The Hartree–Fock weight in MgBr⁻, from energy moments

MgBr⁻ has a bond of 2.65 Å, with z pointing from Mg to Br. Ĥ is the Coulomb Hamiltonian of 10 electrons (38 more are frozen) in 8 orbitals: 10σ² 11σ² 5π⁴ 12σ² of Hartree–Fock (RHF) in aug-cc-pVDZ, and the 3 virtual combinations closest to the ANO-RCC-MB space. Its rounded integrals define a finite-basis problem, not the continuum one. Energies are in mEh, with totals counted from E(RHF) = −2772.100 Eh. The Fock levels are 10σ −776 (93% on Br), 11σ −255 (87% on Br), 5π −219 (97% on Br), 12σ −58 (94% on Mg), 6π 235 (97% on Mg) and 13σ 330 (86% on Mg). Percentages are uncertified weights of orbitals on atoms and, below, of vectors in excitations i → a of the RHF determinant (only the largest are listed).

ψ is the lowest of 328 ¹A₁ states (in C₂v), with energy E₀. Bound w = |⟨Φ|ψ⟩|², for the RHF determinant Φ, from its Lanczos coefficients a_k (diagonal) and b_k, which encode its energy moments, and a sharp floor under the second level. Bounds are rounded outwards. Widths are taken from the printed bounds; other table entries, intermediate steps and diagnostics use unrounded values.

As exceptions, (V/D)², the share of the variance and the share of the slack come from the printed numbers.

The second ¹A₁ level (79% 12σ → 13σ), rounded down, is β = 215. A verified Cholesky factorization of Ĥ − β plus a rank-one term proves that only ψ lies below it (this step needs the whole matrix, and is not timed below). So w is Φ's whole weight below 215. These are the heaviest excitations in ψ, each with the norm V and mean energy D of its part of ĤΦ, and the first-order weight (V/D)² (all uncertified):
excitation | coupling V | energy D | (V/D)² | weight in ψ
12σ² → 6π² | 67 | 267 | 0.063 | 0.049
11σ 12σ → 6π² | 29 | 460 | 0.0040 | 0.0042
12σ² → 13σ² | 35 | 464 | 0.0057 | 0.0036
5π 12σ → 6π 13σ | 21 | 502 | 0.0017 | 0.0013
11σ 5π → 6π 13σ | 29 | 869 | 0.0011 | 0.0012

Their V² make up 76% of the variance, b₁² = 101.36². With a₁ = 0, Cantelli's inequality gives w ≥ 215²/(215² + 101.36²) ≈ 0.818. Next, a₂ = 621.89, so the Ritz values are 310.945 ∓ √(310.945² + 101.36²) = −16.10 and 637.99. As E₀ is below the first, averaging (Ĥ − 637.99)² in Φ gives w ≤ (101.36² + 637.99²)/654.09² ≈ 0.976 (Gauss). For the other side, the pivots of the Lanczos matrix minus β start from d₁ = −215, with d₂ = 621.89 − 215 + 101.36²/215 = 454.7. Closing the chain with a* = β + b₂²/d₂ = 215 + 492.45²/454.7 = 748.3 makes β an eigenvalue, with the levels −30.2, 215 and 1185.4 (Gauss–Radau) and the lowest eigenvector (1, −0.2976, 0.1883). No spectrum with these moments has less weight below β (Chebyshev–Markov–Stieltjes), so w ≥ 1/(1 + 0.2976² + 0.1883²) ≈ 0.889.

Repeating this for 10 steps (2 ms to find a_k and b_k), the lowest levels also enclose E₀ (Lehmann, Ritz). The last column uses the uncertified w = 0.93698:
k | a_k | b_k | d_k | a* | E₀ ≥ | E₀ ≤ | w ≥ | w ≤ | width/(1 − w)
1 | 0 | 101 | −215 | 167 | −47.8 | 0 | 0.818 | 1 | 2.9
2 | 622 | 492 | 455 | 748 | −30.2 | −16.1 | 0.889 | 0.976 | 1.4
3 | 1524 | 682 | 775 | 815 | −25.5 | −21.1 | 0.918 | 0.955 | 0.59
4 | 1789 | 1065 | 974 | 1379 | −24.4 | −22.5 | 0.927 | 0.946 | 0.30
5 | 2807 | 1348 | 1428 | 1488 | −23.83 | −23.05 | 0.9322 | 0.9413 | 0.14
6 | 3196 | 1679 | 1708 | 1867 | −23.63 | −23.25 | 0.9344 | 0.9393 | 0.078
7 | 3754 | 1765 | 1888 | 1866 | −23.54 | −23.35 | 0.9356 | 0.9382 | 0.041
8 | 3796 | 1797 | 1930 | 1887 | −23.485 | −23.400 | 0.9362 | 0.9377 | 0.024
9 | 3491 | 1443 | 1603 | 1514 | −23.462 | −23.425 | 0.93663 | 0.93727 | 0.010
10 | 3170 | 1487 | 1655 | 1551 | −23.452 | −23.435 | 0.93680 | 0.93711 | 0.0049

At k = 3, 51% of the slack is in the lower bound, whose spectrum puts 0.070 at 215. The true second level has 0.0073, and the heaviest excited levels have 0.0073 at 215 (79% 12σ → 13σ), 0.031 at 274 (77% 12σ² → 6π²) and 0.0052 at 500 (58% 5π 12σ → 6π 13σ), uncertified. Lowering β to 96 or 24 would leave w ≥ 0.834 or 0.507. Knowing E₀ = −23.44 would give Eckart's w ≥ 215/238.44 ≈ 0.901, and Gordon's w ≤ 1/(1 + (23.44/101.36)²) ≈ 0.950, and then [0.926, 0.941] at k = 2, [0.9340, 0.9383] at k = 3 and [0.9357, 0.9376] at k = 4.

Varying Mg–Br, with new orbitals each time:
Mg–Br | b₁ | a₂ | b₂ | β | w ≥ (Cantelli) | w at k = 2 | w later | heaviest excitation
2.30 Å | 103 | 741 | 570 | 231 | 0.832 | [0.904, 0.982] | [0.9409, 0.9457] at k = 6 | 4.5% 12σ² → 6π²
2.65 Å | 101 | 622 | 492 | 215 | 0.818 | [0.889, 0.976] | [0.9344, 0.9393] at k = 6 | 4.9% 12σ² → 6π²
3.10 Å | 98 | 486 | 374 | 196 | 0.800 | [0.874, 0.964] | [0.9305, 0.9344] at k = 6 | 5.0% 12σ² → 6π²
3.60 Å | 95 | 388 | 244 | 185 | 0.790 | [0.876, 0.949] | [0.9281, 0.9323] at k = 5 | 4.8% 12σ² → 6π²
4.20 Å | 95 | 336 | 128 | 180 | 0.783 | [0.898, 0.936] | [0.9265, 0.9298] at k = 4 | 4.3% 12σ² → 6π²